Barta's rule for hard-core bosons on a triangular prism

The bonds ⟨ij⟩ are 1–2, 1–3, 1–4, 2–3, 2–5, 3–6, 4–5, 4–6, 5–6. N bosons, at most one to a site, have H = Σ [V nᵢnⱼ + t(bᵢ†bⱼ + bⱼ†bᵢ)]. Does Barta's rule, that E₀ ≥ min Hψ/ψ for positive ψ, apply to the lowest level E₀ of the sector named? Enclose that level.
  (a) N = 4; t = 1; V = −1; even under the site swap (1 4)(2 5)(3 6) and even under the site swap (1 4)(2 6)(3 5)
  (b) N = 4; t = 2; V = 1; even under the site swap (1 4)(2 5)(3 6) and even under the site swap (1 4)(2 6)(3 5)
  (c) N = 4; t = 1; V = 1; even under the site swap (1 4)(2 5)(3 6) and even under the site swap (1 4)(2 6)(3 5)

Bounds are rounded outwards (lower ones down, upper ones up). Percentages come from the rounded numbers as printed.

(a) The amplitudes (with their weights) are ψ₁ on 111100 (2), ψ₂ on 111010 (4), ψ₃ on 110110 (2), ψ₄ on 110101 (2), ψ₅ on 110011 (4), ψ₆ on 011011 (1). The weight w counts the configurations that share an amplitude, up to a sign. H is symmetric for the squared norm Σ wψ², and ⟨H⟩ = Σ wψ(Hψ)/Σ wψ². Now
  (Hψ)₁ = −4ψ₁ + 2ψ₂ + 2ψ₄
  (Hψ)₂ = ψ₁ − 3ψ₂ + 2ψ₅
  (Hψ)₃ = −4ψ₃ + 2ψ₄ + 2ψ₅
  (Hψ)₄ = 2ψ₁ + 2ψ₃ − 3ψ₄ + 2ψ₅
  (Hψ)₅ = 2ψ₂ + ψ₃ + ψ₄ − 2ψ₅ + ψ₆
  (Hψ)₆ = 4ψ₅ − 4ψ₆
The rule needs every off-diagonal element of H to be negative or zero. Around ψ₄ → ψ₃ → ψ₅ → ψ₄ the elements are 2, 2, 1. An odd number are positive, and changing the signs of amplitudes keeps the elements' product. So they cannot all be made negative, and the rule does not apply.

For an upper bound, ψ = (6, −3, 2, −6, 3, −4) has Hψ = (−42, 21, −14, 40, −20, 28) and ⟨H⟩ = (−504 − 252 − 56 − 480 − 240 − 112)/(72 + 36 + 8 + 72 + 36 + 16) = −6.85. Yet (1, 1, 1, 2, 2, 1) goes to (2, 2, 4, 2, 2, 4), from which the rule would give the false E₀ ≥ 1.

Making every off-diagonal element negative can only lower E₀, as replacing ψ by |ψ| shows, and then the rule holds. That matrix maps (9, 5, 10, 11, 7, 8) to (−68, −38, −76, −85, −53, −60), so E₀ ≥ −85/11 ≥ −7.7273. Completing squares keeps the signs:
  ⟨ψ|H + 7|ψ⟩ = (1/3)(4ψ₅ + 3ψ₆)² + (2/3)(3ψ₁ + 2ψ₂ + 2ψ₄)² + (2/3)(3ψ₃ + 2ψ₄ + 2ψ₅)² + (2/3)(−2ψ₂ + 2ψ₄ + ψ₅)² + (1/6)(8ψ₂ + 7ψ₅)² + (19/6)ψ₅² ≥ 0,
so E₀ ≥ −7.

Hence −7 ≤ E₀ ≤ −6.85, a gap of 5.3% of the trial energy's depth below the best unsymmetrized configuration (at −4). Numerically (uncertified) E₀ ≈ −6.8558, so the lower bound has 96% of the slack.

(b) Now
  (Hψ)₁ = 4ψ₁ + 4ψ₂ + 4ψ₄
  (Hψ)₂ = 2ψ₁ + 6ψ₂ + 4ψ₅
  (Hψ)₃ = 4ψ₃ + 4ψ₄ + 4ψ₅
  (Hψ)₄ = 4ψ₁ + 4ψ₃ + 3ψ₄ + 4ψ₅
  (Hψ)₅ = 4ψ₂ + 2ψ₃ + 2ψ₄ + 5ψ₅ + 2ψ₆
  (Hψ)₆ = 8ψ₅ + 4ψ₆
Around ψ₄ → ψ₃ → ψ₅ → ψ₄ the elements are 4, 4, 2, so again the rule does not apply.

For an upper bound, ψ = (−6, 3, −2, 8, −4, 4) has Hψ = (20, −10, 8, −24, 12, −16) and ⟨H⟩ = (−240 − 120 − 32 − 384 − 192 − 64)/(72 + 36 + 8 + 128 + 64 + 16) = −86/27 ≤ −3.1851. Yet (2, 2, 2, 3, 3, 2) goes to (28, 28, 32, 37, 37, 32), from which the rule would give the false E₀ ≥ 37/3.

With its off-diagonal elements made negative, H maps (5, 3, 6, 8, 5, 5) to (−24, −12, −28, −40, −25, −20), so E₀ ≥ −5. Better,
  ⟨ψ|H + 4|ψ⟩ = 8(ψ₅ + ψ₆)² + 4(2ψ₁ + ψ₂ + ψ₄)² + 4(2ψ₃ + ψ₄ + ψ₅)² + (2/3)(−2ψ₂ + 3ψ₄ + 2ψ₅)² + (1/3)(7ψ₂ + 8ψ₅)² + 17ψ₂² ≥ 0,
so E₀ ≥ −4.

Hence −4 ≤ E₀ ≤ −3.1851, a gap of 13% of the trial energy's depth below the best unsymmetrized configuration (at 3). Numerically E₀ ≈ −3.1932, so the lower bound has over 99% of the slack.

(c) Now
  (Hψ)₁ = 4ψ₁ + 2ψ₂ + 2ψ₄
  (Hψ)₂ = ψ₁ + 5ψ₂ + 2ψ₅
  (Hψ)₃ = 4ψ₃ + 2ψ₄ + 2ψ₅
  (Hψ)₄ = 2ψ₁ + 2ψ₃ + 3ψ₄ + 2ψ₅
  (Hψ)₅ = 2ψ₂ + ψ₃ + ψ₄ + 4ψ₅ + ψ₆
  (Hψ)₆ = 4ψ₅ + 4ψ₆
Around ψ₄ → ψ₃ → ψ₅ → ψ₄ the elements are 2, 2, 1, so again the rule does not apply.

For an upper bound, ψ = (−8, 4, −3, 12, −6, 6) has Hψ = (0, 0, 0, 2, −1, 0) and ⟨H⟩ = (48 + 24)/(128 + 64 + 18 + 288 + 144 + 36) = 12/113 ≤ 0.1062. Yet (1, 1, 1, 1, 1, 1) goes to (8, 8, 8, 9, 9, 8), from which the rule would give the false E₀ ≥ 8.

With its off-diagonal elements made negative, H maps (7, 4, 8, 12, 7, 6) to (−4, −1, −6, −8, −6, −4), so E₀ ≥ −6/7 ≥ −0.8572. Better,
  ⟨ψ|H|ψ⟩ = 4(ψ₅ + ψ₆)² + 2(2ψ₁ + ψ₂ + ψ₄)² + 2(2ψ₃ + ψ₄ + ψ₅)² + 2(−ψ₂ + ψ₄ + ψ₅)² + (1/2)(5ψ₂ + 4ψ₅)² + (7/2)ψ₂² ≥ 0,
so E₀ ≥ 0.

Hence 0 ≤ E₀ ≤ 0.1062, a gap of 3.7% of the trial energy's depth below the best unsymmetrized configuration (at 3). Numerically E₀ ≈ 0.1049, so the lower bound has 99% of the slack.